Partition function of an Ising spin glass on a 2×3×3 cubic block

Spins σ = ±1 on sites a to r have H = −ΣJσσ′ over 33 bonds.
J = 1: ag, bd, bh, ef, ij, ik, jl, kq, lr, pr
J = −1: ab, ac, ce, df, ek, gh, gm, hj, hn, io, jp, kl, mo, np, oq, qr
J = 3: ci, fl, mn
J = −3: cd, dj, gi, op
Bound ln Z at kT = 3.

Bounds are rounded outwards (lower ones down, upper ones up), and the gaps between them come from the printed numbers.

As a trial state, keep only the tree ag, bd, bh, cd, ci, dj, ek, fl, gi, hn, jl, kl, kq, lr, mn, op, oq. Correlations multiply along it, with t₁ = tanh(1/3) = 0.3215 and t₃ = tanh(1) = 0.7616, so the other bonds' J⟨σσ⟩ are: ab via gicd, −t₁²t₃³; ac via gi, t₁t₃²; ce via djlk, −t₁³t₃²; df via jl, t₁t₃²; ef via kl, t₁²t₃; gh via icdb, −t₁²t₃³; gm via icdbhn, t₁³t₃⁴; hj via bd, t₁²t₃; ij via cd, t₃³; ik via cdjl, −t₁²t₃³; io via cdjlkq, −t₁⁴t₃³; jp via lkqo, t₁⁴t₃; mo via nhbdjlkq, −t₁⁷t₃²; np via hbdjlkqo, t₁⁷t₃²; pr via oqkl, −t₁⁴t₃; qr via kl, t₁³. Gibbs–Bogoliubov adds (t₁³ + 2t₁²t₃ + 2t₁t₃² + t₃³ − t₁³t₃² − 3t₁²t₃³ − t₁⁴t₃³ + t₁³t₃⁴)/T to 18 ln 2 + 10 ln cosh(1/3) + 7 ln cosh(1), so ln Z ≥ 16.343. Retuning the tree's correlations gives 16.402, with ag moving most, to 0.47.

If a random tree contains each bond with probability ρ, then H is the mean of tree models with couplings J/ρ, and convexity bounds ln Z from above. With the two trees
ab, ag, bd, ci, df, dj, ef, gh, gi, ik, io, jp, kl, mn, np, pr, qr
ac, bh, cd, ce, ek, fl, gi, gm, hj, hn, ij, jl, kq, lr, mo, op, oq
equally likely, ln Z ≤ 18 ln 2 + 13 ln cosh(2/3) + 3 ln cosh(2) + ln cosh(1) ≤ 19.583. Weighting all spanning trees by Π|J| makes ρ = |J| times the effective resistance: it runs from about 0.29 on ij to about 0.78 on mn. The unrounded values give 19.267.

Any n sites can hold Σρ ≤ n − 1, and within that limit the best ρ evens out |J|/ρ. Taking the densest part each time, and then contracting it, gives the bonds among c, d, i, j, with Σ|J| = 10 for three tree bonds; then gi, with Σ|J| = 3 for one tree bond; then fl, with Σ|J| = 3 for one tree bond; then mn, with Σ|J| = 3 for one tree bond; then op, with Σ|J| = 3 for one tree bond; then gh, gm, hj, hn, io, jp, mo, np, with Σ|J| = 8 for three tree bonds; then ab, ac, ag, bd, bh, with Σ|J| = 5 for two tree bonds; then the rest, with Σ|J| = 12 for five tree bonds. So ln Z ≤ 18 ln 2 + 3 ln cosh(10/9) + 4 ln cosh(1) + 3 ln cosh(8/9) + 2 ln cosh(5/6) + 5 ln cosh(4/5) ≤ 18.911, whatever the signs.

Splitting Z by the relative signs of some spins merges them into one, which feels the sum of their fields. Each line bounds one branch's ln Z with its own best ρ, after any constant ΣJσσ′/T among the merged spins.
j = r: field −3d − h + i + 2l − q; 17 ln 2 + 3 ln cosh(10/9) + 5 ln cosh(1) + 8 ln cosh(5/6) ≤ 18.021
j = −r: field −3d − h + i − 2p + q; 17 ln 2 + 3 ln cosh(10/9) + 7 ln cosh(1) + 2 ln cosh(5/6) + 4 ln cosh(3/4) ≤ 18.042
j = r = o: field −3d − h + 2l − m − 3p − 2q; 16 ln 2 + 10 ln cosh(1) + 3 ln cosh(8/9) + 2 ln cosh(5/6) ≤ 17.1103
j = r = −o: field −3d − h + 2i + 2l + m + 3p; 16 ln 2 + 3 ln cosh(11/9) + 7 ln cosh(1) + 4 ln cosh(5/6) + ln cosh(1/3) ≤ 17.2711
j = −r = o: field −3d − h − m − 5p; 16 ln 2 + ln cosh(5/3) + 8 ln cosh(1) + 2 ln cosh(5/6) + 3 ln cosh(2/3) + ln cosh(1/3) ≤ 16.8726
j = −r = −o: field −3d − h + 2i + m + p + 2q; 16 ln 2 + 3 ln cosh(11/9) + 3 ln cosh(1) + 4 ln cosh(5/6) + 4 ln cosh(3/4) + ln cosh(2/3) ≤ 16.7219
The table sums Z over these branches and those of further splits, giving each its own retuned tree for the lower bound. The spins are picked greedily for the upper bound, in an untimed search. Gaps are relative to ln Z − 18 ln 2, which by enumeration is 4.466.
spins merged | ln Z ≥ | ln Z ≤ | gap | time
jr | 16.465 | 18.725 | 51% | 0.2 s
jro | 16.587 | 18.403 | 41% | 0.4 s
jron | 16.664 | 18.100 | 32% | 0.7 s
jrong | 16.690 | 17.966 | 29% | 1 s
jrongc | 16.798 | 17.566 | 17% | 2 s
jrongck | 16.867 | 17.329 | 10% | 3 s
jrongckb | 16.913 | 17.142 | 5.1% | 5 s

Of 20 rings of 4 bonds, 9 are frustrated. Enumeration gives the levels −33 (×16), −31 (×76), −29 (×186), −27 (×384), … and ln Z = 16.943. Bethe's choice ρ = 1 gives 16.932. At other temperatures, without branching, ln Z is bounded as follows.
T | tree ≥ | exact | reweighted ≤
12 | 12.73 | 12.78 | 12.94
6 | 13.49 | 13.69 | 14.25
3/2 | 25.22 | 26.13 | 32.49
3/4 | 46.27 | 47.11 | 63.38